Effective mass along ∇x from the ground state's density, in a tetragonal lattice with space group P4₂/mbc

In the infinite continuum, H = −∇² + (∇²√ρ)/√ρ has ground state √ρ, where

ρ = 1 − 0.2 C₁ − 0.4 C₂
C₁ = cos 2x cos z − cos 2y cos z
C₂ = sin 2x sin y − sin x sin 2y

The coordinates are the phases of the reciprocal basis vectors, in which ∇² = ∂x² + ∂y² + 0.75∂z². For small k along ∇x the lowest band is φ|k|². Bound φ = m/m*, which is also a mean-field condensate's superfluid fraction at this density.

Bounds are rounded outwards (lower ones down, upper ones up). Percentages come from the printed numbers.

For periodic u, the state √ρ exp(iκ(x + u)) has energy κ²J, where J = ⟨ρ|∇(x + u)|²⟩ is a mean over the cell. The best u is exact to order κ², so φ = min J. Subdividing the cell proves 0.27 ≤ ρ ≤ 1.73, so φ ≥ 0.27. By Cauchy–Schwarz, any conserved current also gives a lower bound. A uniform one gives φ ≥ 1/⟨1/ρ⟩ ≥ 0.87, and straight streamlines (Leggett) the mean of each line's harmonic mean, φ ≥ 0.89. At fixed x, ρ averages to 1, so no u(x) improves on φ ≤ 1.

Any u has a residual r = ∇·ρ∇(x + u), and correcting it would lower J by exactly ⟨r (−∇·ρ∇)⁻¹ r⟩. Replacing ρ there by its extremes puts the minimum between J − R/0.27 and J − R/1.73, where R = ⟨r (−∇²)⁻¹ r⟩. These 21 waves are needed, with −∇²f = tf:

wave | t | mean square
f₁ = sin 2x cos z | 4.75 | 1/4
f₂ = cos 2x sin y | 5 | 1/4
f₃ = cos x sin 2y | 5 | 1/4
f₄ = sin y cos z | 1.75 | 1/4
f₅ = sin x cos y | 2 | 1/4
f₆ = sin 2x | 4 | 1/2
f₇ = cos 2x sin y cos z | 5.75 | 1/8
f₈ = cos x sin 2y cos z | 5.75 | 1/8
f₉ = sin 2x cos 2y | 8 | 1/4
f₁₀ = sin 3x cos y | 10 | 1/4
f₁₁ = sin x cos 3y | 10 | 1/4
f₁₂ = sin 2x cos 2y cos 2z | 11 | 1/8
f₁₃ = cos 3x sin 2y cos z | 13.75 | 1/8
f₁₄ = cos 2x sin 3y cos z | 13.75 | 1/8
f₁₅ = sin 4x | 16 | 1/2
f₁₆ = cos 4x sin y cos z | 17.75 | 1/8
f₁₇ = cos x sin 4y cos z | 17.75 | 1/8
f₁₈ = sin 3x cos 3y | 18 | 1/4
f₁₉ = sin 4x cos 2z | 19 | 1/4
f₂₀ = sin 4x cos 2y | 20 | 1/4
f₂₁ = sin 2x cos 4y | 20 | 1/4

∇x·∇C₁ = −2 f₁ and ∇x·∇C₂ = 2 f₂ − f₃. So u = 0 has r = 0.4 f₁ − 0.8 f₂ + 0.4 f₃ and R = 0.4²×(1/4)/4.75 + 0.8²×(1/4)/5 + 0.4²×(1/4)/5 ≈ 0.04842, giving 0.820 ≤ φ ≤ 0.973, which gains nothing from below. Next vary u in f₁, f₂ and f₃.

−∇·(C₁∇f₁) = −2 f₉ − (11/4) f₁₂ + 2 f₁₅ + (19/8) f₁₉
−∇·(C₂∇f₁) = (3/8) f₄ − (11/8) f₈ + (27/8) f₁₃ − (35/8) f₁₆
−∇·(C₁∇f₂) = (1/2) f₄ + (3/2) f₇ − (7/2) f₁₄ + (9/2) f₁₆
−∇·(C₂∇f₂) = (1/4) f₅ − (5/4) f₁₀ − (5/4) f₁₁ + 2 f₁₅ + (9/4) f₁₈ − (5/2) f₂₀
−∇·(C₁∇f₃) = (3/2) f₈ + (7/2) f₁₃ − (9/2) f₁₇
−∇·(C₂∇f₃) = (1/4) f₅ − (1/2) f₆ + (5/4) f₁₀ − (5/4) f₁₁ − (9/4) f₁₈ + (5/2) f₂₁

With coefficients c₁, c₂ and c₃, J = 1 − 0.2 c₁ + 0.4 c₂ − 0.2 c₃ + 1.1875 c₁² + 1.25 c₂² + 1.25 c₃². Near its minimum, u = 0.08 f₁ − 0.16 f₂ + 0.08 f₃ has J ≈ 0.95160 and
r = 0.02 f₁ − 0.004 f₄ − 0.008 f₅ − 0.016 f₆ − 0.048 f₇ − 0.02 f₈ − 0.032 f₉ + 0.12 f₁₀ + 0.04 f₁₁ − 0.044 f₁₂ + 0.164 f₁₃ + 0.112 f₁₄ − 0.096 f₁₅ − 0.284 f₁₆ − 0.072 f₁₇ − 0.216 f₁₈ + 0.038 f₁₉ + 0.16 f₂₀ + 0.08 f₂₁.
Then R ≈ 0.00289 (its largest parts being 22% from f₁₈, 20% from f₁₆ and 12% from f₁₀), so 0.9408 ≤ φ ≤ 0.9500. The best u has the symmetry of ∇x·∇ρ, and all such waves up to a cutoff give:

symmetrized waves in u | J ≤ | φ ≥ | φ ≤ | width/(1 − φ) | time
10 with t ≤ 5 | 0.9516 | 0.9408 | 0.9499 | 18% | 3 ms
23 with t ≤ 10 | 0.9511 | 0.9419 | 0.9497 | 15% | 1 ms
51 with t ≤ 17 | 0.9503 | 0.9434 | 0.9493 | 11% | 1 ms
113 with t ≤ 30 | 0.94827 | 0.94765 | 0.94818 | 1.0% | 7 ms
251 with t ≤ 52.75 | 0.948081 | 0.948003 | 0.948069 | 0.13% | 17 ms
494 with t ≤ 84 | 0.9480568 | 0.9480460 | 0.9480551 | 0.018% | 59 ms

So 1.054791 ≤ m*/m ≤ 1.054802. Second order in ρ − 1 gives 1 − 0.04842, which is provably too high, by about 6.8% of 1 − φ. Along ∇z, φ lies in [0.9966, 0.9967], so that direction is lighter.

Changing the modulation gives:

ρ | second order | certified φ
1 − 0.1 C₁ − 0.2 C₂ | 0.9879 | [0.9877, 0.9878]
1 − 0.4 C₂ | 0.9600 | [0.9576, 0.9577]
1 − 0.2 C₁ | 0.9916 | [0.9914, 0.9915]